Raising a lower bound with cutting planes, one fixed square at a time: the out-of-plane π electrons of the radical C=[C]C=C

The radical C₄H₅ (SMILES C=[C]C=C, with its heavy atoms numbered from the left). Bond lengths in Å: C2–C3 1.35; C3–C4 1.37. We keep 3 electrons in 3 localized ROHF/6-31G orbitals of the doublet, and freeze the other 26. Filled in the mean field: 1 = π(C2–C3–C4). Half filled: 2 = p(C2) − p(C4). Empty: 3 = π*(C2–C3–C4).

Let a_p and b_p remove an up and a down electron from orbital p, and E_pq = a_p†a_q + b_p†b_q. Then H = Σ h_pq E_pq + ½ Σ (pq|rs) (E_pq E_rs − δ_qr E_ps) is defined by these rounded integrals, with h_pq = h_qp and (pq|rs) = (qp|rs) = (rs|pq). Any others are set to zero. That can drop small repulsion integrals, apart from their mean field, which we add to h. With that and the rounding, this H is only a model of the active space. Energies are in millihartree.
h11 = −1131, h22 = −878, h33 = −713, h12 = 32, h13 = 65, h23 = −22
(11|11) = 420, (11|22) = 327, (11|33) = 432, (22|22) = 415, (22|33) = 337, (33|33) = 469
(12|12) = 74, (13|13) = 106, (23|23) = 77
(11|12) = 25, (11|13) = −46, (11|23) = 22, (22|12) = −57, (22|13) = 17, (22|23) = −55, (33|12) = 37, (33|13) = −36, (33|23) = 36
(12|13) = 23, (12|23) = 71, (13|23) = 31

E₀ is the lowest energy of this finite-basis H for 3 electrons with total spin 1/2. ⟨H⟩ is linear in the moments γ_pq = ⟨E_pq⟩ and Γ(pq|rs) = ⟨E_pq E_rs⟩ − δ_qr γ_ps, the spin-free one- and two-electron reduced density matrices (RDMs). As H is real, we can take the state to be real, with γ_pq = γ_qp and Γ(pq|rs) = Γ(rs|pq) = Γ(qp|sr). Minimizing ⟨H⟩ over all values of the moments that meet a chosen set of necessary conditions is a semidefinite program, and gives a lower bound (the variational 2-RDM method, or bootstrap).

Our operators are the excitations E_pq, the triplet excitations M_pq = √6 b_p†a_q, the singlet pairs S_pq = b_q a_p + b_p a_q, the triplet pairs T_pq = √6 a_q a_p, the hole pairs S† and T†, and c_p = √2 a_p and c†. The square roots only clear fractions. Averaging a state over all directions of its spin leaves γ and Γ unchanged, so we always do so, for trial states too. Then γ and Γ determine the averages of our operators' products. Normal ordering gives
⟨E_pq†E_rs⟩ = δ_pr γ_qs + Γ(qp|rs)
⟨M_pq†M_rs⟩ = 3δ_pr γ_qs − Γ(qp|rs) − 2Γ(qs|rp)
⟨S_pq†S_rs⟩ = Γ(pr|qs) + Γ(ps|qr)
⟨T_pq†T_rs⟩ = Γ(pr|qs) − Γ(ps|qr)
For holes, add 2δ_pq w_rs + 2δ_rs w_pq − δ_ps w_rq − δ_rq w_ps to each Γ(pq|rs), where w = δ − γ.

The N-representability conditions that we impose are:
- Sum rules, two for the number of electrons and one for the total spin: R = Σ γ_pp − 3, R_pq = Σ_r Γ(pq|rr) − 2γ_pq and V = Σ Γ(pq|qp) are zero.
- Box bounds: 0 ≤ γ_pp ≤ 2, 0 ≤ Γ(pp|qq) ≤ 4, and any other γ is within ±1 and Γ within ±2.
- ⟨A†A⟩ ≥ 0 for each single operator A above.
- The square O†O has ⟨O†O⟩ ≥ 0 for every real combination O of the operators in a chosen basis, so that their moment matrix ⟨A†B⟩ is positive semidefinite. It has a block for each type of operator, and the constant 1 counts as type E. Complete blocks give the P (S, T), Q (S†, T†) and G (E, M) conditions.

This H is small enough to diagonalize, so we do that first. To make a trial state, we take the main kets of the exact lowest state, and optimize and round their amplitudes. This trial state, which we don't normalize, gives an upper bound. In its kets, pq creates the singlet pair a_p†b_q† + a_q†b_p†, pp creates a_p†b_p†, and a lone p creates a_p†.
ψ = 100|11 2⟩ − 17|12 3⟩ − 13|33 2⟩ − 8|13 2⟩ + 6|11 3⟩ + 6|22 1⟩ + 3|22 3⟩ + 3|33 1⟩
Its energy is U ≈ −2174.216, and its correlation energy, counted from its first ket, is 34. The orbitals hold 1.92, 1.00 and 0.08 electrons. By the gap we mean U minus the lower bound, and by a gain or loss a rise or fall of the lower bound. We also solve with complete blocks beforehand, and use that bound and E₀ to judge our progress and decide when to stop.

We start with the operators that act only within orbitals {1, 3} or {2}:
Complete blocks: c, c†
Block E: all but E12, E21, E23 and E32
Block M: M11, M13, M22, M31, M33
Block S: all but S12 and S23
Block S†: all but S12† and S23†
Block T: T13
Block T†: T13†
The bound is then −3446.

Instead of enlarging the basis, we now add cutting planes: single conditions ⟨O†O⟩ ≥ 0, in which O has up to 5 terms with fixed coefficients. The most violated cut on a few operators is the lowest eigenvector of their moment matrix at the minimizer. We also try 1 − θ times that matrix plus θ times the trial state's, which favours an O that nearly annihilates ψ. The eigenvectors are scaled and rounded to integers.

If the square averages to −v at the minimizer and to s in ψ, then moving the minimizer a fraction v/(v + s) of the way to ψ satisfies the cut. So its gain has the ceiling gap × v/(v + s). At each step we search all the operators, in the basis or not, for small sets that give a violated cut, and shortlist up to ten by cheap estimates that use ψ. We make their cuts for θ = 0, 0.5, 0.8 and 0.95, and discard any that the minimizer satisfies. We try the rest by solving again, and keep the best. Those that we show or work through are picked afterwards: the winner, and a random sample that favours cuts from the same set. Choices are made before rounding, and ties or very near ties are broken arbitrarily. Gains, losses and computed bounds follow from the rounded gaps, so a very small gain or loss shows as zero. Moments, matrix entries, weights and other diagnostics are each rounded from unrounded values, so they can disagree in the last digits, or show as zero when small. Numbers are computed in floating point unless they are called proved. Proved bounds are rounded outwards, and the windows between them come from the printed numbers, as do percentages. By the minimizer we mean the optimal moments, taken near their analytic centre if they aren't unique.

The dual solution is a certificate: it writes ⟨H⟩ as the bound plus nonnegative terms, such as weighted squares. A term's slack is its value in ψ, so the slacks add up to the gap and show where the bound, or ψ, falls short. In a tight certificate, an operator's square can therefore have a large weight only if the operator nearly annihilates ψ. A certificate's split into squares isn't unique, so squares that we quote in different places can come from different splits.

Step 1. The gap is 1272. We try 17 cuts, and show 4.
The minimizer has Γ(12|22) = 2 (−0.06 in ψ; coefficient −114 in ⟨H⟩, counting every term with this moment) and Γ(22|23) = 2 (0.02 in ψ; coefficient −110 in ⟨H⟩). For A = S12†, B = S22† and C = S23†,
⟨A†A⟩ = 2 − γ11 − γ22 + Γ(11|22) + Γ(12|21) = 0.12
⟨A†B⟩ = −2γ12 + 2Γ(12|22) = 5.02, ⟨B†B⟩ = 4 − 4γ22 + 2Γ(22|22) = 0.03
⟨A†C⟩ = −γ13 + Γ(12|23) + Γ(13|22) = −0.74, ⟨B†C⟩ = −2γ23 + 2Γ(22|23) = 4.98, ⟨C†C⟩ = 2 − γ22 − γ33 + Γ(22|33) + Γ(23|32) = 0.86
In ψ, these entries are 0.08; 0.04, 0.02; −0.27, −0.13, 1.00.
θ | O | ⟨O†O⟩ | in ψ | ceiling | gain
0 | A − B + C | −20 | 0.7 | 1229 | 681
0.5 | 2A − 2B + C | −62 | 0.5 | 1262 | 583
0.95 | 3 M13 − 3 M23 + 2 M33 − M22 | −219 | 3.8 | 1250 | 303
0 | S12 + S13 − S22 + S23 + S33 | −46 | 0.9 | 1248 | 787
We keep the square of S12 + S13 − S22 + S23 + S33. Since S33 takes an electron from the nearly empty π*(C2–C3–C4), it nearly annihilates ψ, and its square averages to only 0.067 there.

Step 2. The gap is 485. We try 20 cuts, and show 7.
Slack in each block or other part of the certificate, leaving out any that rounds to zero: box bounds 367, single operators 1, M 25, S 6, cuts 20, S† 2, c 19, c† 45.
Terms with most slack, taking at most one from each block: 50(2 − Γ(12|22)) has 103; 46(2 + Γ(12|13)) has 91; 30(2 − Γ(13|23)) has 61.
The minimizer has Γ(12|22) = 2 (−0.06 in ψ; coefficient −114 in ⟨H⟩) and Γ(13|23) = 2 (−0.02 in ψ; coefficient 62 in ⟨H⟩). For A = S12†, B = S22† and C = S33†,
⟨A†A⟩ = 2 − γ11 − γ22 + Γ(11|22) + Γ(12|21) = 0
⟨A†B⟩ = −2γ12 + 2Γ(12|22) = 5.13, ⟨B†B⟩ = 4 − 4γ22 + 2Γ(22|22) = 0.44
⟨A†C⟩ = 2Γ(13|23) = 4, ⟨B†C⟩ = 2Γ(23|23) = −0.60, ⟨C†C⟩ = 4 − 4γ33 + 2Γ(33|33) = 3.31
In ψ, these entries are 0.08; 0.036, 0.017; −0.04, 0.007, 3.75.
θ | O | ⟨O†O⟩ | in ψ | ceiling | gain
0 | 2A − 2B − C | −54 | 4.0 | 452 | 173
0.8 | 3A − 3B − C | −113 | 4.3 | 467 | 163
0.95 | A − B | −10 | <0.1 | 485 | 123
0.8 | 2 M12 − 2 M13 + M21 + M22 | −88 | 4.7 | 460 | 127
0 | S11 + S12 − S22 + S23 − S33 | −40 | 5.2 | 429 | 237
0.8 | 2 S22 − S12 | −12 | 1.6 | 428 | 61
0.5 | S12 − S22 + S23 − S33 | −28 | 0.9 | 470 | 155
We keep the square of S11 + S12 − S22 + S23 − S33.

Step 3. The gap is 248.4. We try 11 cuts, and show 6.
Slack by part: box bounds 122, single operators 2, M 20, S 4, cuts 65, S† 4, c 3, c† 28.
Terms with most slack: the square of S11 + S12 − S22 + S23 + … with weight 8.5 has 44; 14(2 + Γ(13|32)) has 28; the square of c1† − 0.58 c2† − 0.13 c3† with weight 81 has 28.
The minimizer has Γ(13|32) = −2 (0.01 in ψ; coefficient 62 in ⟨H⟩) and Γ(12|33) = −2 (−0.03 in ψ; coefficient 74 in ⟨H⟩). For A = S13 and B = S23,
⟨A†A⟩ = Γ(11|33) + Γ(13|31) = 0.02
⟨A†B⟩ = Γ(12|33) + Γ(13|32) = −4, ⟨B†B⟩ = Γ(22|33) + Γ(23|32) = 0.07
In ψ, these entries are 0.00; −0.02, 0.08.
θ | O | ⟨O†O⟩ | in ψ | ceiling | gain
0 | A + B | −7.9 | 0.04 | 247 | 57.0
0.95 | M11 + M23 | −11 | 0.2 | 244 | 5.6
0.8 | M12 − M33 | −11 | 0.2 | 244 | 43.3
0.95 | M13 − M23 | −11 | 0.2 | 244 | 38.3
0 | 2 S23 + S13 + S22 | −31 | 0.4 | 245 | 48.7
0 | S13† + S23† | −6.2 | 1.1 | 211 | 42.6
We keep the square of S13 + S23. Since S13 takes an electron from the nearly empty π*(C2–C3–C4), it nearly annihilates ψ, and its square averages to only 0.0043 there.

Step 4. The gap is 191.4. We try 21 cuts, and show 5.
The minimizer has Γ(12|13) = −2 (−0.02 in ψ; coefficient 46 in ⟨H⟩) and Γ(11|12) = −2 (−0.07 in ψ; coefficient 50 in ⟨H⟩). For A = S11†, B = S12† and C = S23†,
⟨A†A⟩ = 4 − 4γ11 + 2Γ(11|11) = 0.42
⟨A†B⟩ = −2γ12 + 2Γ(11|12) = −3.05, ⟨B†B⟩ = 2 − γ11 − γ22 + Γ(11|22) + Γ(12|21) = 0
⟨A†C⟩ = 2Γ(12|13) = −4, ⟨B†C⟩ = −γ13 + Γ(12|23) + Γ(13|22) = −0.51, ⟨C†C⟩ = 2 − γ22 − γ33 + Γ(22|33) + Γ(23|32) = 0.84
In ψ, these entries are 0.07; 0.02, 0.08; −0.04, −0.27, 1.00.
θ | O | ⟨O†O⟩ | in ψ | ceiling | gain
0 | A + B + C | −14 | 0.6 | 184 | 37.5
0.8 | 2A + 2B + C | −40 | 0.5 | 189 | 22.1
0.8 | 2 M13 − M21 | −19 | 3.3 | 163 | 18.4
0 | 2 M13 − M21 − M32 | −40 | 5.9 | 167 | 23.4
0.95 | 10 S23 + S11 | −67 | 10 | 167 | 18.2
We keep the square of S11† + S12† + S23†.

Step 5. The gap is 153.9. We try 11 cuts, and show 6.
Slack by part: box bounds 38, single operators 2, M 18, S 4, cuts 58, S† 3, c 5, c† 26.
Terms with most slack: the square of S11 + S12 − S22 + S23 + … with weight 6.8 has 35; the square of c1† − 0.57 c2† − 0.13 c3† with weight 77 has 26; the square of S12 + S13 − S22 + S23 + … with weight 23 has 20.
The minimizer has Γ(12|33) = −2 (−0.03 in ψ; coefficient 74 in ⟨H⟩) and Γ(12|31) = −2 (−0.07 in ψ; coefficient 46 in ⟨H⟩). For A = T13, B = T12 and C = T23,
⟨A†A⟩ = Γ(11|33) − Γ(13|31) = 0.14
⟨A†B⟩ = Γ(11|23) − Γ(12|31) = 4, ⟨B†B⟩ = Γ(11|22) − Γ(12|21) = 2.66
⟨A†C⟩ = Γ(12|33) − Γ(13|32) = −3.93, ⟨B†C⟩ = Γ(12|23) − Γ(13|22) = −0.50, ⟨C†C⟩ = Γ(22|33) − Γ(23|32) = 0.20
In ψ, these entries are 0.094; 0.204, 2.83; −0.04, −0.29, 0.073.
θ | O | ⟨O†O⟩ | in ψ | ceiling | gain
0 | 2A − B + C | −27 | 2.9 | 139 | 14.8
0.5 | 2A + 2C − B | −41 | 3.5 | 142 | 16.2
0.8 | 3A + 3C − B | −86 | 4.1 | 147 | 17.3
0.95 | A + C | −7.5 | 0.09 | 152 | 15.0
0.95 | E12 + E33 | −3.4 | 0.14 | 148 | 13.7
0.8 | E13 − E23 | −3.5 | 0.09 | 150 | 13.9
We keep the square of 3 T13 + 3 T23 − T12.

Step 6. The gap is 136.6. We try 9 cuts, and show 5.
The minimizer has Γ(12|31) = 2 (−0.07 in ψ; coefficient 46 in ⟨H⟩) and Γ(11|23) = 2 (0.13 in ψ; coefficient 44 in ⟨H⟩). For A = M11 and B = M23,
⟨A†A⟩ = 3γ11 − 3Γ(11|11) = 0.17
⟨A†B⟩ = −Γ(11|23) − 2Γ(12|31) = −6, ⟨B†B⟩ = 3γ33 − 2Γ(22|33) − Γ(23|32) = 0.40
In ψ, these entries are 0.13; 0.01, 0.09.
θ | O | ⟨O†O⟩ | in ψ | ceiling | gain
0 | A + B | −11 | 0.2 | 134 | 0.9
0 | E23 + E33 | −3.4 | 0.21 | 129 | 8.4
0.95 | 4 M33 − 3 M23 − M32 | −193 | 4.8 | 133 | 11.1
0.95 | M23 − M33 | −12 | 0.3 | 133 | 10.4
0.95 | 4 M33 − M32 | −56 | 3.3 | 129 | 13.3
We keep the square of 4 M33 − M32.

Step 7. The gap is 123.3. We try 15 cuts, and show 7.
The minimizer has Γ(11|12) = −2 (−0.07 in ψ; coefficient 50 in ⟨H⟩) and Γ(12|13) = 1.46 (−0.02 in ψ; coefficient 46 in ⟨H⟩). For A = M11, B = M13 and C = M21,
⟨A†A⟩ = 3γ11 − 3Γ(11|11) = 0.14
⟨A†B⟩ = 3γ13 − 3Γ(11|13) = −0.01, ⟨B†B⟩ = 3γ33 − 2Γ(11|33) − Γ(13|31) = 0.62
⟨A†C⟩ = −3Γ(11|12) = 6, ⟨B†C⟩ = −3Γ(12|13) = −4.39, ⟨C†C⟩ = 3γ11 − 2Γ(11|22) − Γ(12|21) = 2.70
In ψ, these entries are 0.13; 0.00, 0.18; 0.21, 0.06, 2.85.
θ | O | ⟨O†O⟩ | in ψ | ceiling | gain
0 | A − B − C | −17 | 2.9 | 105 | 7.8
0.8 | 2A − B − C | −29 | 2.8 | 112 | 8.6
0.95 | 4A − B − C | −51 | 3.6 | 115 | 9.1
0.8 | 5 E12 + E11 | −19 | 4.4 | 100 | 10.2
0 | 2 M11 − M12 − M21 | −38 | 2.7 | 115 | 8.5
0.95 | 4 M11 − M21 | −43 | 3.3 | 115 | 9.5
0 | S11† + S12† | −5.6 | 0.19 | 119 | 7.6
We keep the square of 5 E12 + E11.

Step 8. The gap is 113.1. We try 15 cuts, and show 6.
Slack by part: single operators 1, cuts 60, M 18, S 4, S† 3, c 6, c† 21.
Terms with most slack: the square of S11 + S12 − S22 + S23 + … with weight 6.3 has 33; the square of c1† − 0.56 c2† − 0.12 c3† with weight 65 has 21.
The minimizer has Γ(22|23) = 0.85 (0.02 in ψ; coefficient −110 in ⟨H⟩) and γ23 = 0.44 (0.08 in ψ; coefficient −44 in ⟨H⟩). For A = E23 and B = E22,
⟨A†A⟩ = γ33 + Γ(23|32) = 0.153
⟨A†B⟩ = γ23 + Γ(22|23) = 1.297, ⟨B†B⟩ = γ22 + Γ(22|22) = 1.25
In ψ, these entries are 0.08; 0.10, 1.01.
θ | O | ⟨O†O⟩ | in ψ | ceiling | gain
0 | 2A − B | −3.3 | 0.93 | 88 | 18.8
0.8 | 3A − B | −5.2 | 1.1 | 93 | 19.3
0.95 | 5A − B | −7.9 | 2.0 | 90 | 14.0
0.8 | M11 − M23 | −8.0 | 0.20 | 110 | 0.3
0.95 | S22 − S23 | −2.9 | 0.02 | 112 | 14.7
0.8 | 3 S12† + S23† | −2.4 | 0.08 | 109 | 7.6
We keep the square of 3 E23 − E22.

Step 9. The gap is 93.8. We try 11 cuts, and show 7.
The minimizer has Γ(12|23) = −0.51 (−0.28 in ψ; coefficient 142 in ⟨H⟩) and Γ(11|22) = 1.74 (1.92 in ψ). For A = S12† and B = S23†,
⟨A†A⟩ = 2 − γ11 − γ22 + Γ(11|22) + Γ(12|21) = 0
⟨A†B⟩ = −γ13 + Γ(12|23) + Γ(13|22) = −0.54, ⟨B†B⟩ = 2 − γ22 − γ33 + Γ(22|33) + Γ(23|32) = 0.87
In ψ, these entries are 0.0799; −0.272, 0.997.
θ | O | ⟨O†O⟩ | in ψ | ceiling | gain
0 | 2A + B | −1.3 | 0.23 | 80 | 6.1
0.5 | 3A + B | −2.4 | 0.08 | 91 | 4.6
0.95 | 7A + 2B | −12 | 0.3 | 92 | 3.9
0 | E12 + E13 | −4.0 | 0.14 | 91 | 3.0
0.95 | M11 − M23 | −9.3 | 0.20 | 92 | 3.8
0 | 2 M11 − M23 − M32 | −34 | 3.4 | 85 | 3.5
0.8 | 2 S13 + S12 | −11 | 1.3 | 84 | 4.6
We keep the square of 2 S12† + S23†. To see why S12† and S23† go together, note that S12†|12 3⟩ = 2 S23†|11 2⟩ and S12†|13 2⟩ = −S23†|11 2⟩. In ψ, |12 3⟩, |13 2⟩ and |11 2⟩ have amplitudes −17, −8 and 100, so they cancel in S12† + 0.26 S23†. Its square averages to 0.0059 in ψ, against 0.080 for S12† alone.

Step 10. The gap is 87.7. We try 9 cuts, and show 6.
The minimizer has Γ(23|32) = −0.16 (0.00 in ψ; coefficient 77 in ⟨H⟩) and Γ(12|23) = −0.37 (−0.28 in ψ; coefficient 142 in ⟨H⟩). For A = S23 and B = S12,
⟨A†A⟩ = Γ(22|33) + Γ(23|32) = 0
⟨A†B⟩ = Γ(12|23) + Γ(13|22) = −0.43, ⟨B†B⟩ = Γ(11|22) + Γ(12|21) = 1.04
In ψ, these entries are 0.0751; −0.2637, 1.002.
θ | O | ⟨O†O⟩ | in ψ | ceiling | gain
0 | 3A + B | −1.5 | 0.10 | 82 | 3.9
0.95 | 4A + B | −2.4 | 0.09 | 85 | 3.7
0.5 | E12 + E13 | −3.9 | 0.14 | 85 | 3.0
0.5 | M11 − M23 | −7.9 | 0.20 | 86 | 3.3
0 | 2 M11 − 2 M23 − M32 | −45 | 3.6 | 81 | 3.1
0.95 | S12† + S13† | −4.0 | 0.05 | 87 | 3.3
We keep the square of 3 S23 + S12. Note that S23|12 3⟩ = S12|11 2⟩ and S23|13 2⟩ = S12|11 2⟩. In ψ, |12 3⟩, |13 2⟩ and |11 2⟩ have amplitudes −17, −8 and 100, so they cancel in S23 + 0.25 S12. Its square averages to 0.0058 in ψ, against 0.075 for S23 alone.

Step 11. The gap is 83.8. We try 10 cuts, and show 5.
Terms with most slack: the square of S11 + S12 − S22 + S23 + … with weight 4.1 has 21; the square of S12 + S13 − S22 + S23 + … with weight 20 has 17.
The minimizer has Γ(12|31) = −2 (−0.07 in ψ; coefficient 46 in ⟨H⟩) and Γ(13|23) = 1.21 (−0.02 in ψ; coefficient 62 in ⟨H⟩). For A = S12†, B = S13† and C = S33†,
⟨A†A⟩ = 2 − γ11 − γ22 + Γ(11|22) + Γ(12|21) = 0.05
⟨A†B⟩ = −γ23 + Γ(11|23) + Γ(12|31) = −2.52, ⟨B†B⟩ = 2 − γ11 − γ33 + Γ(11|33) + Γ(13|31) = 0.05
⟨A†C⟩ = 2Γ(13|23) = 2.43, ⟨B†C⟩ = −2γ13 + 2Γ(13|33) = 0.05, ⟨C†C⟩ = 4 − 4γ33 + 2Γ(33|33) = 3.72
In ψ, these entries are 0.08; −0.018, 0.004; −0.04, −0.022, 3.75.
θ | O | ⟨O†O⟩ | in ψ | ceiling | gain
0 | 2A + 2B − C | −26 | 4.2 | 72 | 4.0
0.5 | 3A + 3B − C | −56 | 4.6 | 77 | 4.6
0.8 | A + B | −4.9 | 0.05 | 83 | 4.0
0.8 | M11 − M23 | −9.0 | 0.20 | 82 | 3.7
0.5 | 2 M11 − 2 M23 − M32 | −51 | 3.6 | 78 | 3.5
We keep the square of 3 S12† + 3 S13† − S33†.

Steps 12 to 17, showing only what we keep:
step | gap | θ | O | ⟨O†O⟩ | in ψ | ceiling | gain
12 | 79.2 | 0.95 | 4 S12† − 4 S22† + S23† | −33 | 0.2 | 79 | 19.7
13 | 59.5 | 0.8 | 5 M12 + 4 M11 − 3 M23 − M22 | −46 | 6.0 | 53 | 6.6
14 | 52.9 | 0 | 2 E12 + 2 E13 + E32 | −3.9 | 0.37 | 48 | 2.3
15 | 50.6 | 0.8 | 2 S22 + 2 S33 + S12 | −5.7 | 0.72 | 45 | 5.8
16 | 44.8 | 0 | S22 − S23 | −1.2 | 0.02 | 44 | 12.3
17 | 32.5 | 0.5 | 3 S11† + 3 S12† + 2 S22† + 2 S23† + S33† | −10 | 1.6 | 28.0 | 13.2

With 17 cuts, the bound is −2193.50 and the gap is 19.28. We stop here to keep the program small. These are the cuts' weights in the final certificate, and what each is now worth:
step | gain when added | weight now | loss if removed now
1 | 787 | 4.1 | 24.2
2 | 237 | 0 | 0.00
3 | 57.0 | 27 | 101.8
4 | 37.5 | 0 | 0.00
5 | 17.3 | 0.071 | 0.32
6 | 13.3 | 0.40 | 6.30
7 | 10.2 | 0 | 0.00
8 | 19.3 | 0 | 0.00
9 | 6.1 | 2.4 | 0.25
10 | 3.9 | 5.7 | 3.77
11 | 4.6 | 0 | 0.00
12 | 19.7 | 2.6 | 52.7
13 | 6.6 | 0.24 | 4.07
14 | 2.3 | 3.2 | 8.15
15 | 5.8 | 1.2 | 6.08
16 | 12.3 | 27 | 25.5
17 | 13.2 | 1.9 | 13.2
Putting the cuts' terms into the basis instead (12 more operators), so that the solver can choose the coefficients, leaves a gap of 1.593.

For comparison, we can always take the most violated cut that we find, with θ = 0. To offset the factors √6, we divide the violations in blocks M, T and T† by 3 before comparing them. That gives these cuts and gaps: S12 + S13 − S22 + S23 + S33 → 485; S11 + S12 − S22 + S23 − S33 → 248.4; S12† − S13† − S22† − S23† → 203.6; S11† − S12† + S23† + S33† → 190.0; S11 + S12 + S23 + S33 → 180.7; 2 S23 + S11 + S13 − S33 → 161.4; 2 E13 + 2 E23 + E12 → 140.5; 2 S12† + S13† − S22† → 138.3; 2 S23 + S13 − S22 → 83.0; S11† + S12† − S23† − S33† → 76.5. After as many cuts, the search above had 83.8.

Completing every block, which gives all of P, Q and G, would leave a gap of 1.536. Adding the T1 and T2 conditions as well, ⟨O†O + OO†⟩ ≥ 0 for every cubic O, would leave 0.032.

For a proof in whole numbers, we take the conditions that we chose, and leave out operators or split blocks wherever that loses little. We then search for whole numbers near their sum-of-squares certificate for 40⟨H⟩, by lattice reduction and simulated annealing, having found nothing good enough for 2⟨H⟩, 4⟨H⟩, 10⟨H⟩ or 20⟨H⟩. Each Gram matrix Z below is given by its lower triangle. It is positive semidefinite, since in Gaussian elimination every pivot is positive, and so Σ Z_AB ⟨A†B⟩ ≥ 0.

E13: 1854
E31: 301 49
Pivots: 1854, 0.13

M13: 2355
M22: −494 104
M11: 404 −85 74
M31: −325 68 −56 45
Pivots: 2355, 0.38, 4.5, 0.04

S13: 3482
S33: −137 1221
S22: 728 590 474
S11: −13 194 96 31
Pivots: 3482, 1216, 7.0, 0.15

S13†: 1267
S22†: 653 340
S11†: 362 188 116
Pivots: 1267, 3.4, 12

Single squares, with |O|² = O†O: 132|2 E12 + 2 E13 + E32|² + 16|4 M33 − M32|² + 9|5 M12 + 4 M11 − 3 M23 − M22|² + 164|S12 + S13 − S22 + S23 + S33|² + 1112|S13 + S23|² + 232|3 S23 + S12|² + 1088|S22 − S23|² + 48|2 S22 + 2 S33 + S12|² + 1149|S12†|² + 105|4 S12† − 4 S22† + S23†|² + 76|3 S11† + 3 S12† + 2 S22† + 2 S23† + S33†|² + 4|3 T13 + 3 T23 − T12|²
Sum rules: −21534 R + 8282 R11 + 340 R12 − 2988 R13 + 1045 R22 + 1234 R23 + 7732 R33 − 890 V
Subtract the averages of all these from 40⟨H⟩. For example, these coefficients of 40⟨H⟩ split as follows:
γ12: 2560 = 3240 (single squares) − 680 (sum rules)
Γ(11|23): 1760 = 520 (single squares) + 1234 (sum rules) + 6 (remainder)
Γ(12|21): 2960 = 4400 (single squares) + 340 (M) − 1780 (sum rules)
Γ(12|22): −4560 = −4898 (single squares) + 340 (sum rules) − 2 (remainder)
Γ(12|23): 5680 = 3976 (single squares) + 1704 (M)
Γ(13|13): 4240 = 602 (E) + 912 (single squares) + 1950 (M) + 776 (S)
The remainder is −87780 + 18γ23 + 4Γ(11|12) + 6Γ(11|23) + 5Γ(11|33) + 16Γ(12|13) − 2Γ(12|22) + 2Γ(12|32) − 4Γ(12|33) − 2Γ(23|33), which by the box bounds is at least −87870.
So E₀ ≥ −87870/40. The computed bound was −2193.50, so this shorter proof gives up 3.25.

With the trial state, we have proved −2196.75 ≤ E₀ ≤ −2174.21, a window of 22.54, or 66% of ψ's correlation energy. Our earlier diagonalization gave E₀ ≈ −2174.25, so the lower bound is off by 22.50 and the upper by 0.04.